Weighted clusters for the spin-1/2 Heisenberg model on the plaquette square lattice, J = (0.5, 1)

Spins 1/2 sit on the infinite plaquette square lattice. Its 2D cell has four sites (A1 to A4), and A2(0,−1) is A2 shifted by (0,−1) cells. Each cell's eight bonds form two symmetry classes:
class 1, J₁ = 0.5: A1–A2, A1–A4, A2–A3, A3–A4 (making squares)
class 2, J₂ = 1: A1–A2(0,−1), A1–A4(−1,0), A2–A3(−1,0), A3–A4(0,1) (making squares)
H = Σ J Sᵢ·Sⱼ counts each bond once, with ħ = 1. Bound the ground-state energy per site, e.

Bounds are rounded outwards (lower ones down, upper ones up). Unless stated otherwise, gaps and percentages come from the printed numbers.

Let c₁, c₂ be the means of ⟨S·S⟩ over each class. Then e = 0.5 c₁ + c₂. Adding angular momenta shows c₁ + 2c₂ ≥ −5/4 on a three-arm star (A1, A2, A2(0,−1), A4(−1,0)). Multiplying by 0.5 gives e ≥ −0.6250.

Any state bounds e from above. These repeat a unit along the given cell vectors, perhaps with commuting or disjoint gates on top, so that interval arithmetic can evaluate them on the infinite lattice.
optimized unit | repeated by | e ≤
four unentangled spins | (1,0) (0,1) | −0.375 + 10⁻⁶
four spins with 8 commuting gates exp(−iθSᶻSᶻ), one a bond, in local axes | (1,0) (0,1) | −0.4973
one 16-site cluster | (2,0) (0,2) | −0.5195
one 16-site cluster joined by three 4-site gates | (2,0) (0,2) | −0.5269

For Anderson's cluster bound, spread one cell's total couplings, 2 for c₁ and 4 for c₂, over the matching terms in a cluster, to make an operator W. Averaged over its symmetry copies, ⟨W⟩ = 4e in the ground state, so e ≥ λ/4 for its lowest eigenvalue λ. The weights can be tuned, and other terms added with weights that cancel over equivalent places, since neither changes that average. These are six of 50 clusters tried with tuned weights, each the best trade-off of bound and simplicity in its size range, except IV, picked as a weaker contrast:
I, A1 with its four neighbours and one further site: A1, A2(0,−1), A4(−1,0), A3(−1,−1), A2, A4
II, A1 with its four neighbours and three further sites: A1, A2(0,−1), A4(−1,0), A3(−1,−1), A2, A4, A2(−1,−1), A4(−1,−1)
III, A1 with its four neighbours and six further sites: A1, A2(0,−1), A4(−1,0), A3(−1,−1), A2, A4, A3, A3(−1,0), A3(0,−1), A1(1,0), A1(0,1)
IV, a class-1 square with its eight neighbours: A1, A2, A3, A4, A1(1,0), A1(0,1), A2(1,0), A2(0,−1), A3(−1,0), A3(0,−1), A4(−1,0), A4(0,1)
V, A1 with its four neighbours and eight further sites: A1, A2(0,−1), A4(−1,0), A3(−1,−1), A2, A4, A3, A3(−1,0), A3(0,−1), A1(−1,0), A1(0,−1), A1(1,0), A1(0,1)
VI, a class-1 square with its eight neighbours and four further sites: A1, A2, A3, A4, A1(1,0), A1(0,1), A2(1,0), A2(0,−1), A3(−1,0), A3(0,−1), A4(−1,0), A4(0,1), A1(1,1), A2(1,−1), A3(−1,−1), A4(−1,1)

The table has certified lower bounds on e, with the number of free weights in brackets. The gap is from a row's best bound to the best trial state's energy, relative to that energy's magnitude, 0.5269.
cluster | sites | bonds by class | equal weights | tuned weights | added pair terms | added four-site terms | gap | seconds
I | 6 | 2+4 | −0.6075 | −0.5808 (1) | −0.5808 (2) | none free | 10% | 0.1
II | 8 | 4+4 | −0.5708 | none free | −0.5660 (1) | none free | 7.4% | 0.2
III | 11 | 6+8 | −0.5752 | −0.5645 (5) | −0.5576 (18) | not run | 5.8% | 0.5
IV | 12 | 8+8 | −0.6099 | −0.5711 (1) | none free | none free | 8.4% | 0.4
V | 13 | 8+8 | −0.5675 | −0.5577 (6) | −0.5495 (26) | not run | 4.3% | 2
VI | 16 | 8+16 | −0.5744 | −0.5569 (2) | −0.5538 (6) | not run | 5.1% | 16
On V, tuned weights close 24% of the gap from −0.5675 and added pair terms 20%. The 11 sites of III beat the 12 of IV by 0.0135.

Number the sites of V from 1 to 13. Each row's terms share its weight evenly.
for | terms | equal weight | mean in a ground state of that W | tuned weight
c₁ | 1–5, 1–6 | 0.5 | −0.189 | 1.02
c₁ | 2–9, 3–8 | 0.5 | −0.244 | 0.37
c₁ | 2–11, 3–10 | 0.5 | −0.282 | 0.45
c₁ | 5–7, 6–7 | 0.5 | −0.253 | 0.16
c₂ | 1–2, 1–3 | 1 | −0.416 | 2.14
c₂ | 2–4, 3–4 | 1 | −0.444 | 0.96
c₂ | 5–8, 6–9 | 1 | −0.445 | 0.45
c₂ | 5–13, 6–12 | 1 | −0.481 | 0.45
Equal weights let c₂ be −0.481 on 5–13 but −0.416 on the equivalent 1–2. Tuning gives these two terms the weights 0.23 and 1.1, and both means become −0.443 in a mixture of the tuned W's lowest states. For total Sᶻ = 1/2, 3/2, 5/2, 7/2, 9/2, W's lowest levels are −2.2305, −2.2305, −2.2305, −1.8552, −1.4150, and no other sector goes below the least of them. With these rounded weights, interval Cholesky factorization proves W ≥ −2.2305, so e ≥ −0.5577.

That optimum still tells apart operators that the lattice makes equivalent. Added terms equalize the sets (a), (b) and (c) in turn, each the best of up to four tried, using eight of the 20 further free weights.
set | added terms | mean just before its turn | weight
(a) | S·S on 1–10, 1–11 | 0.154 | −0.265
(a) | S·S on 1–12, 1–13 | 0.150 | −0.249
(a) | S·S on 2–5, 3–6 | 0.162 | 0.083
(a) | S·S on 4–8, 4–9 | 0.181 | 0.285
(a) | S·S on 7–8, 7–9 | 0.223 | 0.146
(b) | S·S on 4–7 | 0.150 | −0.148
(b) | S·S on 10–13, 11–12 | 0.214 | 0.148
(c) | S·S on 1–8, 1–9 | 0.167 | −0.197
(c) | S·S on 2–6, 3–5 | 0.171 | −0.048
(c) | S·S on 4–10, 4–11 | 0.181 | 0.198
(c) | S·S on 7–12, 7–13 | 0.181 | 0.047
The eight earlier weights are now 0.942, 0.397, 0.424, 0.237, 2.377, 0.807, 0.412, 0.404. With this rounding, W ≥ −2.2045, so e ≥ −0.5512, a gain of 0.0065. With unrounded weights, the three steps bring 64%, 29% and 7% of the gain. The table's −0.5495 comes from a separate certificate, with all 26 free weights tuned to seven decimals.

The best lower bound is the table's entry for V with added pair terms, whose certificate isn't printed. So −0.5495 ≤ e ≤ −0.5269, which is 0.1519 to 0.1745 below the unentangled state's −0.375. Quantum Monte Carlo on 1024 sites at temperature 1/40 gives an uncertified −0.5358 ± 0.0001, 61% of the way from the lower bound to the upper.
uncertified mean | optimum of cluster V | best trial state | difference × coefficient in e
c₁ | −0.2149 | −0.1791 | 0.0179
c₂ | −0.4420 | −0.4374 | 0.0046
The last column adds up to 0.0225, which differs from cluster V's gap of 0.0226 owing to rounding.

Retuning cluster V, without added terms, at other values of J₁ gives these bounds, beside its uncertified means:
J₁ | e ≥ | c₁ | c₂
−0.1 | −0.5019 | 0.04 | −0.50
0.1 | −0.5020 | −0.04 | −0.50
0.3 | −0.5202 | −0.14 | −0.48
0.7 | −0.6101 | −0.29 | −0.41
0.9 | −0.6731 | −0.34 | −0.37
1.3 | −0.8201 | −0.39 | −0.31
Used as a trial state at another J₁, the original ground state has energy e + (c₁)(J₁ − 0.5), which can't be below that row's bound. Since e ≤ −0.5269, J₁ = 0.9 gives c₁ ≥ (−0.6731 + 0.5269)/0.4 ≥ −0.366 and J₁ = 0.1 gives c₁ ≤ (−0.5020 + 0.5269)/(−0.4) ≤ −0.062.